Weighted cluster bounds for the Hubbard model of poly(2,6-pyridinylene sulfide)

An infinite chain of C5H3NS units is modelled by one π orbital on each of the sites A, C, D, E, F (carbon); B (imine nitrogen); G (sulfur). Each cell's bonds, with the far end's cell offset in brackets, are of four types:
  α: A–B, B–C, with t = 2.4
  β: A–F, C–D, with t = 2.4
  γ: D–E, E–F, with t = 2.4
  δ: C–G, G–A(1), with t = 1.7
Coordination numbers are 3 for A and C, and 2 for B, D, E, F and G.

  H = −Σ_bonds t T_ij + Σ_sites [(U/2) q_i² + ε q_i],

with T_ij = Σ_σ (c†_iσ c_jσ + h.c.) and q_i = n_i − Z_i. Here U = 4; ε = 0, Z = 1 on A, C, D, E and F; ε = −1.2, Z = 1 on B; ε = 0, Z = 2 on G. Energies are in eV. There are n = 8/7 electrons per site, or 8 per cell, and e is the ground-state energy per site. How well do clusters of 2 to 7 sites, and stars, bound e from below?

Bounds are rounded outwards (lower ones down, upper ones up), and levels are rounded down unless marked “about”. Unless stated otherwise, gaps and percentages come from the printed numbers.

Single bonds. Sharing each site's terms equally among its bonds writes H − μ Σ q_i, with μ = 3, as a sum of two-site operators h.
  α, 2 per cell (1 = A, 2 = B): h = −2.4 T_12 + (2/3) q_1² + q_2² − q_1 − 2.1 q_2. With N = 0 to 4 electrons the lowest levels are 143/30, −0.1214, −4.1262, −3.1471 and −43/30.
  β, 2 per cell (1 = A, 2 = F): h = −2.4 T_12 + (2/3) q_1² + q_2² − q_1 − 1.5 q_2. The levels are 25/6, −0.3526, −4.0567, −2.8182 and −5/6.
  γ, 2 per cell (1 = D, 2 = E): h = −2.4 T_12 + (q_1² + q_2²) − 1.5(q_1 + q_2). The levels are 5, 0.1, 1 − 0.2√601 ≥ −3.9031, −2.9 and −1.
  δ, 2 per cell (1 = C, 2 = G): h = −1.7 T_12 + (2/3) q_1² + q_2² − q_1 − 1.5 q_2. The levels are 26/3, 67/12 − (17/60)√61 ≥ 3.3704, −0.7126, −0.9326 and −1/3.
A cell has ⟨Σ q_i⟩ = 0, so e ≥ [2 × (−4.1262) + 2 × (−4.0567) + 2 × (−3.9031) + 2 × (−0.9326)]/7 = −3.7196.

Stars. Give each site its own terms and half of each of its bonds. Its neighbours then enter through a single orbital 2, with hopping ½√(Σt²).
  A and C: Σt² = 2 × 2.4² + 1.7², so h = −√3.6025 T_12 + 2 q_1², with lowest level 1 − 0.1√1541 ≥ −2.9256 at N = 2.
  B: Σt² = 2 × 2.4², so h = −√2.88 T_12 + 2 q_1² − 1.2 q_1, with lowest level −2.6526 at N = 2.
  D and F: Σt² = 2 × 2.4², so h = −√2.88 T_12 + 2 q_1², with lowest level 1 − 0.2√313 ≥ −2.5384 at N = 2.
  E: Σt² = 2 × 2.4², so h = −√2.88 T_12 + 2 q_1², with lowest level 1 − 0.2√313 ≥ −2.5384 at N = 2.
  G: Σt² = 2 × 1.7², so h = −√1.445 T_12 + 2 q_1², with lowest level −1.0560 at N = 2.
So e ≥ [2 × (−2.9256) − 2.6526 + 2 × (−2.5384) − 2.5384 − 1.0560]/7 ≥ −2.4536.

Upper bounds come from trial states. Uncorrelated sites, filled at random so as to minimize just the on-site terms, have energy 0. A Hartree–Fock state with no appreciable local spins and about equal densities on equivalent sites gives e ≤ −2.0639. Matrix-product states of bond dimension 16, 40 and 100 give e ≤ −2.1149, −2.1534 and −2.1547. A gap is the distance from a lower bound to −2.1547, relative to the energy 2.1547 gained over the uncorrelated sites.

Anderson's clusters. Averaging a ground state over the lattice's symmetries keeps its energy and gives equivalent terms equal means. The equivalent sites are A ~ C and D ~ F. So if a cluster operator h has the same total coefficient, for each type of term, as one cell of H − μ Σ q_i, then 7e = ⟨h⟩, which is at least the lowest level λ of h over all sectors of particle number and Sᶻ. Each bound has its own best μ, and a cluster's means refer to a mixture of the lowest states of h with the right density. Several clusters (I, II, …) may share h, and then their λ add. In equal sharing, each of them counts once for every symmetric copy that it has per cell. The table gives the lower bound on e when each total is shared equally, and when the shares are optimized. Sites are named by position, so B1 is site B of cell 1.
row | sites | shape | bonds | largest sector | equal weights | optimized | gap | seconds
(a) | A0 B0 F0; D0 E0 F0; C0 D0 G0 | path; path; path | 1α 1β; 2γ; 1β 1δ | 9 | −2.8094 | −2.6936 | 25% | 0.2
(b) | A0 E0 F0; B0 C0 G0; D0 E0 F0 | path; path; path | 1β 1γ; 1α 1δ; 2γ | 9 | −2.9719 | −2.8327 | 31% | 0.2
(c) | B0 C0 D0 G0; A0 D0 E0 F0; A0 B0 C0 D0 | star; path; path | 1α 1β 1δ; 1β 2γ; 2α 1β | 36 | −2.6177 | −2.3874 | 11% | 0.8
(d) | B0 C0 D0 E0 G0; A0 B0 C0 G0 A1; A0 B0 D0 E0 F0 | tree; path; path | 1α 1β 1γ 1δ; 2α 2δ; 1α 1β 2γ | 100 | −2.4931 | −2.3275 | 8.0% | 1
(e) | B0 C0 D0 E0 G0; A0 B0 C0 G0 A1; A0 C0 D0 E0 F0 | tree; path; path | 1α 1β 1γ 1δ; 2α 2δ; 2β 2γ | 100 | −2.5203 | −2.3200 | 7.7% | 1
(f) | B0 C0 D0 E0 F0 G0; A0 B0 C0 D0 G0 A1 | tree; tree | 1α 1β 2γ 1δ; 2α 1β 2δ | 400 | −2.4654 | −2.2286 | 3.4% | 2
(g) | A0 B0 C0 D0 E0 F0 G0; B0 C0 D0 E0 F0 G0 A1 | 6-ring, one dangling site; tree | 2α 2β 2γ 1δ; 1α 1β 2γ 2δ | 1225 | −2.3128 | −2.1920 | 1.7% | 6
Optimized, (f) with 6 sites beats every equal-weight row.

Number the sites as listed, from 1. Row (a) has bonds α 12, β 13 in I, γ 12 23 in II and β 12, δ 13 in III. In its certificate, at μ = 0.57, h is the sum over rows of the coefficient times the average of the operators.
operators | equal share | mean at equal shares (uncertified) | optimized coefficient, rounded
T_ij on β bonds, total −4.8:
  I: T_13 | 1/2 | 0.82 | −3.72
  III: T_12 | 1/2 | 1.62 | −1.08
q_i² on A and C, total 4:
  I: q_1² | 1/2 | 0.42 | 2.67
  III: q_1² | 1/2 | 0.41 | 1.33
q_i² on D and F, total 4:
  I: q_3² | 1/3 | 0.17 | 1.23
  II: q_1², q_3² | 1/3 | 0.31 | 2.19
  III: q_2² | 1/3 | 0.44 | 0.58
q_i on A and C, total −1.14:
  I: q_1 | 1/2 | −0.06 | −0.02
  III: q_1 | 1/2 | −0.01 | −1.12
q_i on D and F, total −1.14:
  I: q_3 | 1/3 | 0.002 | −0.29
  II: q_1, q_3 | 1/3 | −0.03 | −1.15
  III: q_2 | 1/3 | 0.30 | 0.3
The terms that leave no choice add −4.8 T_12 + 2 q_2² − 1.77 q_2 on I; −4.8(T_12 + T_23)/2 + 2 q_2² − 0.57 q_2 on II; −3.4 T_13 + 2 q_3² − 0.57 q_3 on III.
With 0, 1, 2, … electrons the lowest levels are about 7.98, −0.99, −8.36, −9.893, −9.899, −3.93, 3.82 on I; 5.91, 0.37, −4.01, −5.164, −5.164, −1.93, 2.47 on II; 11.87, 3.35, −3.14, −3.800, −3.794, −1.81, 1.09 on III. The proved minima give e ≥ [−9.8986 − 5.1643 − 3.8002]/7 ≥ −2.6948. A separate certificate, not shown, has less rounded coefficients, and its own minima over all particle numbers give −2.6936. Equal weights let ⟨T_12⟩ in III exceed ⟨T_13⟩ in I by 0.80, and the optimum brings both to about 1.24.

Reweighting (a) gains 0.1158, or 18% of its gap at equal weights. By the unrounded bounds of separate runs, reweighting only T_ij gives 79% of that gain, only q_i gives 40% and only q_i² gives 38%. Reweighting all but T_ij gives 54%, all but q_i gives 85% and all but q_i² gives 93%.

The gap 0.5389 of (a) splits among the terms of H by the difference of their uncertified means:
term | coefficient per site | mean in the bound | in the best trial state | part of the gap
T_ij on α bonds | −24/35 | 1.5160 | 1.2205 | 0.2026
T_ij on β bonds | −24/35 | 1.2404 | 1.2225 | 0.0123
T_ij on γ bonds | −24/35 | 1.3752 | 1.2902 | 0.0583
T_ij on δ bonds | −17/35 | 1.3894 | 0.6232 | 0.3722
q_i² on A and C | 4/7 | 0.4274 | 0.4036 | −0.0136
q_i² on D and F | 4/7 | 0.3750 | 0.3891 | 0.0081
q_i² on G | 2/7 | 0.5539 | 0.2006 | −0.1009
Three smaller terms, not listed, make up −0.0001.

Result: −2.1920 ≤ e ≤ −2.1547 eV, a gap of 1.7%. The lower bound comes from row (g), by a separate certificate that is not shown. The best mean-field energy found, −2.0639, is too high by 0.0908 to 0.1281.